19 free fermions in an undecomino

· A B C D
E F G H ·
I J · K ·

A to K are unit squares. Spinless fermions fill the lowest 19 levels λₙ of the continuum −∇² in their union, which has hard walls. Bound each level and the total energy. Is Weyl's two-term formula a bound?

Bounds are rounded outwards (lower ones down, upper ones up). Gaps and percentages come from the printed numbers.

With area 11, the Li–Yau bound on the sum is 2π×19²/11 ≥ 206.2. Cutting the region into rectangles, and freeing each side that isn't entirely wall, lowers every level. A rectangle's levels are π² times the sum of (half-waves/length)² along x and y:

piece | size | hard on | levels/π²
ABCFGH | 3×2 | top | 0 + (1/4)² = 1/16; (1/3)² + (1/4)² = 25/144; (2/3)² + (1/4)² = 73/144; 0 + (3/4)² = 9/16; (1/3)² + (3/4)² = 97/144; (2/3)² + (3/4)² = 145/144; 1 + (1/4)² = 17/16; 0 + (5/4)² = 25/16; 1 + (3/4)² = 25/16; (1/3)² + (5/4)² = 241/144; (4/3)² + (1/4)² = 265/144; (2/3)² + (5/4)² = 289/144; (4/3)² + (3/4)² = 337/144; too high: 1 + (5/4)² = 41/16
D | 1×1 | right, bottom, top | (1/2)² + 1 = 5/4; too high: (3/2)² + 1 = 13/4
E | 1×1 | left, top | (1/2)² + (1/2)² = 1/2; (1/2)² + (3/2)² = 5/2; (3/2)² + (1/2)² = 5/2; too high: (3/2)² + (3/2)² = 9/2
IJ | 2×1 | left, right, bottom | (1/2)² + (1/2)² = 1/2; 1 + (1/2)² = 5/4; (1/2)² + (3/2)² = 5/2; (3/2)² + (1/2)² = 5/2; too high: 1 + (3/2)² = 13/4
K | 1×1 | left, right, bottom | 1 + (1/2)² = 5/4; too high: 1 + (3/2)² = 13/4

Hard partitions raise every level:

piece | size | levels/π²
A, D, K | 1×1 | 1 + 1 = 2; too high: 1 + 2² = 5
BCGH, EFIJ | 2×2 | (1/2)² + (1/2)² = 1/2; (1/2)² + 1 = 5/4; 1 + (1/2)² = 5/4; 1 + 1 = 2; (1/2)² + (3/2)² = 5/2; (3/2)² + (1/2)² = 5/2; 1 + (3/2)² = 13/4; (3/2)² + 1 = 13/4; too high: (1/2)² + 2² = 17/4

Crouzeix–Raviart levels μₙ on triangles of diameter at most h give 1/λₙ ≤ 1/μₙ + (0.1893h)² (Liu). This proves λ₂₁ ≥ 32.6, which lets the Lehmann–Goerisch method turn 20 piecewise polynomial Ritz functions into lower bounds. Level by level, there are four lower bounds and two upper ones:

n | ≥ cut | ≥ enclosing 5×3 box | ≥ Liu | ≥ Lehmann | ≤ Ritz | ≤ partitioned
1 | 0.61 | 1.49 | 3.08 | 3.10438 | 3.10439 | 4.94
2 | 1.71 | 2.67 | 4.51 | 4.54191 | 4.54193 | 4.94
3 | 4.93 | 4.64 | 6.57 | 6.60088 | 6.60089 | 12.34
4 | 4.93 | 4.78 | 9.67 | 9.75125 | 9.75128 | 12.34
5 | 5.00 | 5.96 | 10.27 | 10.35521 | 10.35524 | 12.34
6 | 5.55 | 7.41 | 11.42 | 11.50432 | 11.50435 | 12.34
7 | 6.64 | 7.93 | 12.31 | 12.38484 | 12.38486 | 19.74
8 | 9.93 | 10.26 | 13.56 | 13.65522 | 13.65524 | 19.74
9 | 10.48 | 10.70 | 15.08 | 15.18380 | 15.18382 | 19.74
10 | 12.33 | 10.96 | 16.63 | 16.74344 | 16.74346 | 19.74
11 | 12.33 | 11.44 | 19.21 | 19.40960 | 19.40967 | 19.74
12 | 12.33 | 13.42 | 19.60 | 19.73920 | 19.73921 | 24.68
13 | 15.42 | 14.25 | 21.57 | 21.83659 | 21.83669 | 24.68
14 | 15.42 | 15.30 | 22.45 | 22.68026 | 22.68037 | 24.68
15 | 16.51 | 16.18 | 22.97 | 23.24368 | 23.24381 | 24.68
16 | 18.16 | 17.94 | 25.20 | 25.49365 | 25.49391 | 32.08
17 | 19.80 | 18.59 | 26.31 | 26.61247 | 26.61281 | 32.08
18 | 23.09 | 19.12 | 27.60 | 27.94849 | 27.94909 | 32.08
19 | 24.67 | 19.73 | 29.03 | 29.39023 | 29.39154 | 32.08

Below, bracketing sums the cut and partitioned columns, and the finer Liu row and the last row sum theirs. The other rows are separate runs. Rows with a polynomial degree use Lehmann–Goerisch and Ritz, on meshes that are plain or graded towards the re-entrant corners. Liu's totals are compared with the last upper bound.

method | size | total ≥ | total ≤ | gap/upper | time
bracketing | 5 and 5 pieces | 219 | 385 | 43% | –
Liu, h = 0.35 | 492 edges | 280.8 | – | 12% | 70 ms
Liu, h = 0.088 | 8304 edges | 317.0 | – | 0.99% | 1.1 s
degree 2 | 141 functions | no bound, as Ritz value 20 is 33.16 | 334.9 | – | 10 ms
degree 3 | 343 functions | 315.9 | 321.2 | 1.7% | 40 ms
degree 3, graded | 751 functions | 318.2 | 320.7 | 0.78% | 70 ms
degree 5, graded | 3331 functions | 320.1794 | 320.1826 | 0.0010% | 0.3 s

With perimeter 18, Weyl's (11λ − 18√λ)/(4π) = n − 1/2 gives 3.73, 5.58, 7.27, 8.87, 10.4, 11.9, 13.4, 14.9, 16.3, 17.7, 19.2, 20.6, 21.9, 23.3, 24.7, 26.1, 27.4, 28.8, 30.1. It is over 0.6% too high for n = 1, 2, 3, 6, 7, 8, 9, 10, 12, 14, 15, 16, 17, 18 and 19 and over 0.6% too low for n = 4 and 11, so it bounds the levels from neither side. Its total is 332.